Building a superpotential for a Coulomb-plus-square-root potential for bottom–charm mesons, one function at a time

In the continuum in three dimensions, H = −0.4∇² + V(r), in GeV and GeV⁻¹, for a reduced mass of 1.25, with V(r) = −0.2/r + 0.7√r. Bound the lowest level E with ℓ = 0 and with ℓ = 1 by factorizing H. Errors are relative to the kinetic energy.

Bounds are rounded outwards (lower ones down, upper ones up). Errors come from the printed numbers, unless stated otherwise.

For ℓ = 0 and any φ(r), let A = d/dr − 1/r + φ. On reduced radial functions H = 0.4A†A + L, where L = V + 0.4(φ′ + 2φ/r − φ²), so E ≥ inf L (Barta), as A†A ≥ 0. If the solution of Au = 0 has a finite norm and energy, it gives the upper bound ⟨L⟩. Maximizing inf L is a convex problem. Of 28 candidate terms, each step adds the one that does best and can be rounded and proved in interval arithmetic, with near ties going to the shorter formula. A few of the others, picked by rank, are compared with it, using unrounded and uncertified optima. The tables give each step's bounds, L at a few radii, and the time to round and prove the lower bound. Errors are measured from the middle of the node count's interval.

1. Alone, a constant leaves an error of 38%. Using 1/(5 + r) instead would make it 1.5 times as large, and using e^(−0.2r) instead would make it 1.6 times as large. With φ = 0.8, L = 0.44/r − 0.256 + 0.7√r ≥ 0.877, tightest at r ≈ 1.2. Here u = r exp(−0.8r).
2. Adding e^(−0.5r) removes 95% of the error. That gain would be 99.6% as large with r e^(−0.2r), 93% with r/√(4 + r²) and under 1% with 1/r. With φ = 1.32 − 1.018e^(−0.5r), L = 0.856/r − 0.69696 + 0.7√r − 0.8144e^(−0.5r)/r + 1.278608e^(−0.5r) − 0.4145296e^(−r) ≥ 0.9851, tightest at r ≈ 1.8. Here u = r exp(−1.32r − 2.036e^(−0.5r)).
3. Adding r/√(4 + r²) removes 49% of the error. That gain would be 80% as large with 1/(5 + r), 50% with r e^(−2r) and under 1% with 1/r. With φ = 1.9 − 1.6e^(−0.5r) − 0.499r/√(4 + r²), L = 1.32/r − 1.444 + 0.7√r − 0.5988/√(4 + r²) + 0.75848r/√(4 + r²) − 1.28e^(−0.5r)/r + 2.752e^(−0.5r) − 0.0996004r²/(4 + r²) − 0.63872r e^(−0.5r)/√(4 + r²) + 0.1996r²/(4 + r²)^(3/2) − 1.024e^(−r) ≥ 0.9878, tightest at r ≈ 0.83 and 2.3.
4. Adding r e^(−0.04r²) removes 87% of the error. That gain would be 84% as large with r e^(−0.2r). With φ = 2.46 − 2.1954e^(−0.5r) − 0.708r/√(4 + r²) − 0.11194r e^(−0.04r²), φ′ = 1.0977e^(−0.5r) − 2.832/(4 + r²)^(3/2) + 0.0044776(2r² − 25)e^(−0.04r²) and L ≥ 0.99029, tightest at r ≈ 1.2 and 2.5.
5. Adding r e^(−0.2r) removes 38% of the error. That gain would be 85% as large with r e^(−4r²). With φ = −2 + 2.2686e^(−0.5r) − 0.82r/√(4 + r²) − 0.526r e^(−0.04r²) + 2.68723r e^(−0.2r), φ′ = −1.1343e^(−0.5r) − 3.28/(4 + r²)^(3/2) + 0.02104(2r² − 25)e^(−0.04r²) + 0.537446(5 − r)e^(−0.2r) and L ≥ 0.99043, tightest at r ≈ 0.34, 1.1 and 2.2.

A validated node count gives 0.990661146 < E < 0.990661147, with a kinetic energy near 0.299.
step | lower | error | upper | error | L(0.2) | L(0.82) | L(1.5) | L(2.4) | L(4) | time
1 | 0.877 | 38% | 1.016 | 8.5% | 2.257 | 0.914 | 0.895 | 1.012 | 1.254 | 5 ms
2 | 0.9851 | 1.9% | 0.99098 | 0.11% | 1.0291 | 0.9877 | 0.9860 | 0.9894 | 1.0549 | 30 ms
3 | 0.9878 | 0.96% | 0.990725 | 0.021% | 1.0499 | 0.9879 | 0.9891 | 0.9879 | 1.0196 | 60 ms
4 | 0.99029 | 0.12% | 0.99066140 | 0.000085% | 0.99118 | 0.99086 | 0.99044 | 0.99031 | 0.99279 | 0.1 s
5 | 0.99043 | 0.077% | u ∉ L² | – | 0.99432 | 0.99063 | 0.99054 | 0.99047 | 0.99064 | 0.2 s

Refitting without one term multiplies the final unrounded error by 1.2 (a constant), 1.2 (e^(−0.5r)), 24 (r/√(4 + r²)), 3.5 (r e^(−0.04r²)) and 1.7 (r e^(−0.2r)). At step 5 the dual optimum (uncertified), the lowest-energy distribution that these terms can't rule out, puts probabilities 0.071, 0.503, 0.397 and 0.029 at r ≈ 0.341, 1.11, 2.28 and 4.05. Its ⟨r⟩ ≈ 1.61 and ⟨V⟩ ≈ 0.692 compare with the true 1.61 and 0.691.

For ℓ = 1, L = V + 0.4(φ′ + 4φ/r − φ²).

1. Alone, a constant leaves an error of 24%. Using 1/(10 + r) instead would make it 1.4 times as large, and using e^(−0.1r) instead would make it 1.4 times as large. With φ = 0.9, L = 1.24/r − 0.324 + 0.7√r ≥ 1.276, tightest at r ≈ 2.3. Here u = r² exp(−0.9r).
2. Adding 1/(5 + r) removes 98% of the error. That gain would be 99% as large with r e^(−0.1r). With φ = 2.24 − 10.237/(5 + r), L = 3.384/r − 2.00704 + 0.7√r − 16.3792/(r(5 + r)) + 18.344704/(5 + r) − 37.8236676/(5 + r)² ≥ 1.353, tightest at r ≈ 1.2 and 3.0. Here u = r² (5 + r)^(10.237) exp(−2.24r).
3. Adding r e^(−0.04r²) removes 64% of the error. That gain would be 90% as large with r/(25 + r²). With φ = 2.35 − 10.76/(5 + r) − 0.0195r e^(−0.04r²), L = 3.56/r − 2.209 + 0.7√r − 0.039e^(−0.04r²) + 0.03666r e^(−0.04r²) + 0.000624r²e^(−0.04r²) − 17.216/(r(5 + r)) + 20.2288/(5 + r) − 0.0001521r²e^(−0.08r²) − 0.167856r e^(−0.04r²)/(5 + r) − 42.00704/(5 + r)² ≥ 1.35382, tightest at r ≈ 1.8 and 3.9.

A validated node count gives 1.35427385 < E < 1.35427386, with a kinetic energy near 0.324.
step | lower | error | upper | error | L(0.7) | L(1.7) | L(2.5) | L(3.6) | L(6) | time
1 | 1.276 | 24% | 1.372 | 5.5% | 2.033 | 1.318 | 1.279 | 1.349 | 1.597 | 5 ms
2 | 1.353 | 0.39% | 1.354294 | 0.0062% | 1.3621 | 1.3536 | 1.3533 | 1.3538 | 1.3785 | 30 ms
3 | 1.35382 | 0.14% | 1.3542771 | 0.0010% | 1.3705 | 1.35384 | 1.35388 | 1.35383 | 1.35614 | 60 ms

At step 3 the dual optimum (uncertified), the lowest-energy distribution that these terms can't rule out, puts probabilities 0.517 and 0.483 at r ≈ 1.66 and 3.70. Its ⟨r⟩ ≈ 2.65 and ⟨V⟩ ≈ 1.03 compare with the true 2.64 and 1.03.

These factorizations alone put the excitation energy between 0.36315 and 0.36385.